A lower bound from overlapping impurity models for an acyclic C₁₄H₁₆ hydrocarbon in the Hubbard model

The molecule is C₁₄H₁₆, with the SMILES C=CC=C(C=C(C=C)C=C)C(=C)C=C. Its 14 carbons, numbered in that order, have one π orbital each, and the 13 bonds are 1–2–…–8, 9–10, 11–12, 13–14, 4–11, 6–9 and 11–13. The Hamiltonian is H = −Σ tᵢⱼhᵢⱼ + U Σ nᵢ↑nᵢ↓, where hᵢⱼ = Σσ (c†ᵢσ cⱼσ + h.c.) hops along a bond. The hopping tᵢⱼ is 0.9 on 2–3, 4–5, 4–11, 6–7, 6–9 and 11–13, and 1.1 on the other bonds, with U = 3.

We bound E₀, the lowest energy of this finite lattice model with 14 π electrons, by writing H as small impurity models plus free electrons.

Bounds are rounded outwards (lower ones down, upper ones up). Gaps and their percentages come from the printed numbers.

The Hückel levels are ±2.170, ±1.831, ±1.514, ±1.100, ±1.052, ±0.709 and ±0.395, so 14 free electrons close a shell below a gap of 0.790. The best determinant found, which breaks spin symmetry with |n↑ − n↓| up to 0.74, gives −7.943 and a matrix-product state of bond dimension 320 gives E₀ ≤ −9.719. The difference, 1.776, serves as the correlation energy.

Let P be the spin-summed density matrix of free electrons at a temperature τ. For τ = 0.7, the best of seven tried for single atoms, the chemical potential is 0.00 and the occupations, each rounded from its full value, are 1.91, 1.86, 1.79, 1.66, 1.64, 1.47, 1.27, 0.73, 0.53, 0.36, 0.34, 0.21, 0.14 and 0.09. In P, atom i is tied to just one other orbital, its bath fᵢ ∝ Σ Pᵢⱼcⱼ over j ≠ i. Since 3n↑n↓ = 1.5(n − 1)² + 1.5(n − 1), we take from H, for each atom, the two-orbital piece 1.5(nᵢ − 1)² − vΣσ(c†ᵢσfᵢσ + h.c.), with fᵢ normalized. What remains has no interaction, and the lowest energies of all the parts add up to a lower bound, although the fᵢ overlap. A piece's lowest energy is 0.75 − √(0.5625 + 4v²). Below, fᵢ is row i of 100P, rounded and without its smallest entries, for the first of the equivalent atoms; v is tuned; and the slack is the piece's mean in the symmetry-averaged trial state less its bound.

atoms | fᵢ ∝ | v | energy ≥ | slack
1 | 60c₂ − 6c₄ | 0.42 | −0.3761 | 0.044
2 | 60c₁ + 43c₃ − 4c₅ − 4c₁₁ | 0.72 | −0.8737 | 0.073
3 | 52c₄ + 43c₂ − 6c₁₂ − 5c₆ − 4c₁₃ | 0.48 | −0.4683 | 0.115
4 | 52c₃ + 41c₅ + 37c₁₁ − 6c₁ − 4c₇ − 4c₉ − 4c₁₄ | 0.66 | −0.7682 | 0.122
5 | 52c₆ + 41c₄ − 6c₈ − 6c₁₀ − 4c₂ − 4c₁₂ − 3c₁₃ | 0.53 | −0.5485 | 0.103
6 | 52c₅ + 40c₇ + 40c₉ − 5c₃ − 4c₁₁ | 0.6 | −0.6651 | 0.129
7, 9 | 61c₈ + 40c₆ − 5c₁₀ − 4c₄ | 0.68 | −0.8031 | 0.063
8, 10 | 61c₇ − 6c₅ − 5c₉ | 0.45 | −0.4216 | 0.035
11 | 57c₁₂ + 39c₁₃ + 37c₄ − 4c₂ − 4c₆ | 0.69 | −0.8207 | 0.098
12 | 57c₁₁ − 7c₁₄ − 6c₃ − 4c₅ | 0.4 | −0.3466 | 0.054
13 | 61c₁₄ + 39c₁₁ − 4c₃ − 3c₅ | 0.63 | −0.7164 | 0.057
14 | 61c₁₃ − 7c₁₂ − 4c₄ | 0.45 | −0.4216 | 0.027

The 14 pieces add up to at least −8.4546. H's one-body matrix less theirs has eigenvalues e = ±0.671, ±0.377, ±0.200, ±0.027, ±0.004, ±0.002 and ±0.0002, and the remainder is Σ e(n − 1) over those orbitals. With 14 electrons Σ e(n − 1) is at least −2.563, so E₀ ≥ −2.563 − 8.4546 = −11.0176. The 14 pieces' slacks add up to 1.018, which is 78% of the 1.2986 between this and the upper bound. The pieces take so much hopping that the gap at the Fermi level shrinks from 0.790 to almost nothing in the remainder.

With P unrounded, τ sets how far the baths reach. A piece can also be a bond with its baths (orthogonalized to it and each other), any one-body terms and tuned shares of U. Each bound is found and verified in about 0.2 s for atoms and 0.9 s for bonds, and gaps are shares of the correlation energy.

τ | neighbours' share of Σ Pᵢⱼ², i ≠ j | E₀ ≥ from 14 atoms | gap | E₀ ≥ from 13 bonds | gap
0.1 | 89% | −12.140 | 136% | −10.238 | 29%
0.2 | 92% | −11.785 | 116% | −10.241 | 29%
0.3 | 94% | −11.438 | 97% | −10.225 | 28%
0.5 | 97% | −11.099 | 78% | −10.111 | 22%
0.7 | 99% | −11.032 | 74% | −10.024 | 17%
1 | 99.5% | −11.070 | 76% | −9.993 | 15%
2 | >99.9% | −11.218 | 84% | −10.087 | 21%

At τ = 1, the 15 connected triples with their baths (up to six orbitals, 30 s) give E₀ ≥ −9.846, a gap of 7.2%. Without baths, the bounds and gaps are −17.543 (441%) for atoms, −13.698 (224%) for bonds, −11.018 (73%) for triples and −10.268 (31%) for connected sets of four. At best, −9.846 ≤ E₀ ≤ −9.719. At other U, the best of those temperatures give:

U | best determinant | E₀ ≤ | τ | E₀ ≥ from atoms | gap | τ | E₀ ≥ from bonds | gap
0.5 | −15.7920 | −15.8690 | 0.2 | −16.0021 | 173% | 0.1 | −15.8889 | 26%
1 | −14.042 | −14.349 | 0.3 | −14.745 | 129% | 0.1 | −14.423 | 24%
2 | −10.571 | −11.757 | 0.5 | −12.689 | 79% | 0.7 | −11.957 | 17%
4 | −6.250 | −8.152 | 1 | −9.654 | 79% | 1 | −8.462 | 16%
8 | −3.279 | −4.717 | 2 | −6.085 | 95% | 2 | −4.960 | 17%